Kerr modes with frequency doubling on an infinite sawtooth chain

The a are boson annihilation operators, with no limit on the numbers n = a†a. H is the sum of h over all shifts of the site numbers by multiples of 2. Enclose the ground-state energy per cell, e₀, for
  (a) h = a₂†a₂ + 3a₁†²a₁² + 2a₂†²a₂² − (6a₁² + 6a₂² + 3a₂†²a₁ + 2a₃†²a₁ + 3a₃†²a₂ + h.c.)
  (b) h = 6a₁†a₁ + 4a₂†a₂ + 2a₁†²a₁² + a₂†²a₂² − (4a₁² + a₂†²a₁ + 2a₃†²a₁ + 3a₃†²a₂ + h.c.)
  (c) h = −4a₁†a₁ − 4a₂†a₂ + 2a₁†²a₁² + 2a₂†²a₂² − (6a₁² + 12a₂² + 3a₂†²a₁ + 2a₃†²a₁ + 2a₃†²a₂ + h.c.)
  (d) h = 2a₁†a₁ − 2a₂†a₂ + 2a₁†²a₁² + 3a₂†²a₂² − (6a₁² + 6a₂² + a₂†²a₁ + 3a₃†²a₁ + 3a₃†²a₂ + h.c.)

Bounds are rounded outwards (lower ones down, upper ones up). Percentages come from the rounded numbers as printed.

(a) With |A|² = A†A, put each term that changes the n's into a square:
  |3a₁ − a₂²|² = 9a₁†a₁ + a₂†²a₂² − (3a₂†²a₁ + h.c.)
  (2/3)|3a₁ − a₃²|² = 6a₁†a₁ + (2/3)a₃†²a₃² − (2a₃†²a₁ + h.c.)
  |3a₂ − a₃²|² = 9a₂†a₂ + a₃†²a₃² − (3a₃†²a₂ + h.c.)
  (3/5)|−10 + a₁²|² = 60 + (3/5)a₁†²a₁² − (6a₁² + h.c.)
  (3/5)|−10 + a₂²|² = 60 + (3/5)a₂†²a₂² − (6a₂² + h.c.)
Since a†²a² = n(n − 1), what is left, up to shifts, is −120 and a function of each whole number n:
  (11/15)n₁(n₁ − 1) − 15n₁ ≥ −253/3, at n₁ = 11
  (2/5)n₂(n₂ − 1) − 8n₂ ≥ −44, at n₂ = 10
The squares are nonnegative, so adding all this gives e₀ ≥ −745/3 ≥ −248.3334.

For an upper bound, take coherent states with α = (3, 3) in every cell, which replace each a and a† by its α. Then ⟨h⟩ = 9 + 3·81 + 2·81 − 12·9 − 12·9 − 6·27 − 4·27 − 6·27 = −234.

Hence −248.3334 ≤ e₀ ≤ −234, a gap of 6.1% of the trial energy's depth below the vacuum (at 0).

(b) Take
  (1/2)|2a₁ − a₂²|² = 2a₁†a₁ + (1/2)a₂†²a₂² − (a₂†²a₁ + h.c.)
  (2/3)|3a₁ − a₃²|² = 6a₁†a₁ + (2/3)a₃†²a₃² − (2a₃†²a₁ + h.c.)
  (3/4)|4a₂ − a₃²|² = 12a₂†a₂ + (3/4)a₃†²a₃² − (3a₃†²a₂ + h.c.)
  (4/9)|−9 + a₁²|² = 36 + (4/9)a₁†²a₁² − (4a₁² + h.c.)
What is left, up to shifts, is −36 and
  (5/36)n₁(n₁ − 1) − 2n₁ ≥ −74/9, at n₁ = 8
  (1/2)n₂(n₂ − 1) − 8n₂ ≥ −36, at n₂ = 8
So e₀ ≥ −722/9 ≥ −80.2223.

For an upper bound, take coherent states with α = (3, 2.5) in every cell. Then ⟨h⟩ = 6·9 + 4·6.25 + 2·81 + 39.0625 − 8·9 − 2·18.75 − 4·27 − 6·22.5 = −72.4375.

Hence −80.2223 ≤ e₀ ≤ −72.4375, a gap of 11% of the trial energy's depth below the vacuum (at 0).

(c) Take
  (3/4)|4a₁ − a₂²|² = 12a₁†a₁ + (3/4)a₂†²a₂² − (3a₂†²a₁ + h.c.)
  (1/2)|4a₁ − a₃²|² = 8a₁†a₁ + (1/2)a₃†²a₃² − (2a₃†²a₁ + h.c.)
  (1/2)|4a₂ − a₃²|² = 8a₂†a₂ + (1/2)a₃†²a₃² − (2a₃†²a₂ + h.c.)
  (1/2)|−12 + a₁²|² = 72 + (1/2)a₁†²a₁² − (6a₁² + h.c.)
  |−12 + a₂²|² = 144 + a₂†²a₂² − (12a₂² + h.c.)
What is left, up to shifts, is −216 and
  (1/2)n₁(n₁ − 1) − 24n₁ ≥ −300, at n₁ = 24
  (1/4)n₂(n₂ − 1) − 12n₂ ≥ −150, at n₂ = 24
So e₀ ≥ −666.

For an upper bound, take coherent states with α = (4, 4) in every cell. Then ⟨h⟩ = −4·16 − 4·16 + 2·256 + 2·256 − 12·16 − 24·16 − 6·64 − 4·64 − 4·64 = −576.

Hence −666 ≤ e₀ ≤ −576, a gap of 16% of the trial energy's depth below the vacuum (at 0).

(d) Take
  (1/6)|3a₁ − 2a₂²|² = (3/2)a₁†a₁ + (2/3)a₂†²a₂² − (a₂†²a₁ + h.c.)
  (3/4)|4a₁ − a₃²|² = 12a₁†a₁ + (3/4)a₃†²a₃² − (3a₃†²a₁ + h.c.)
  (1/2)|6a₂ − a₃²|² = 18a₂†a₂ + (1/2)a₃†²a₃² − (3a₃†²a₂ + h.c.)
  (1/2)|−12 + a₁²|² = 72 + (1/2)a₁†²a₁² − (6a₁² + h.c.)
  (6/7)|−7 + a₂²|² = 42 + (6/7)a₂†²a₂² − (6a₂² + h.c.)
What is left, up to shifts, is −114 and
  (1/4)n₁(n₁ − 1) − (23/2)n₁ ≥ −138, at n₁ = 23
  (31/21)n₂(n₂ − 1) − 20n₂ ≥ −78, at n₂ = 7
So e₀ ≥ −330.

For an upper bound, take coherent states with α = (4, 2.5) in every cell. Then ⟨h⟩ = 2·16 − 2·6.25 + 2·256 + 3·39.0625 − 12·16 − 12·6.25 − 2·25 − 6·64 − 6·40 = −292.3125.

Hence −330 ≤ e₀ ≤ −292.3125, a gap of 13% of the trial energy's depth below the vacuum (at 0).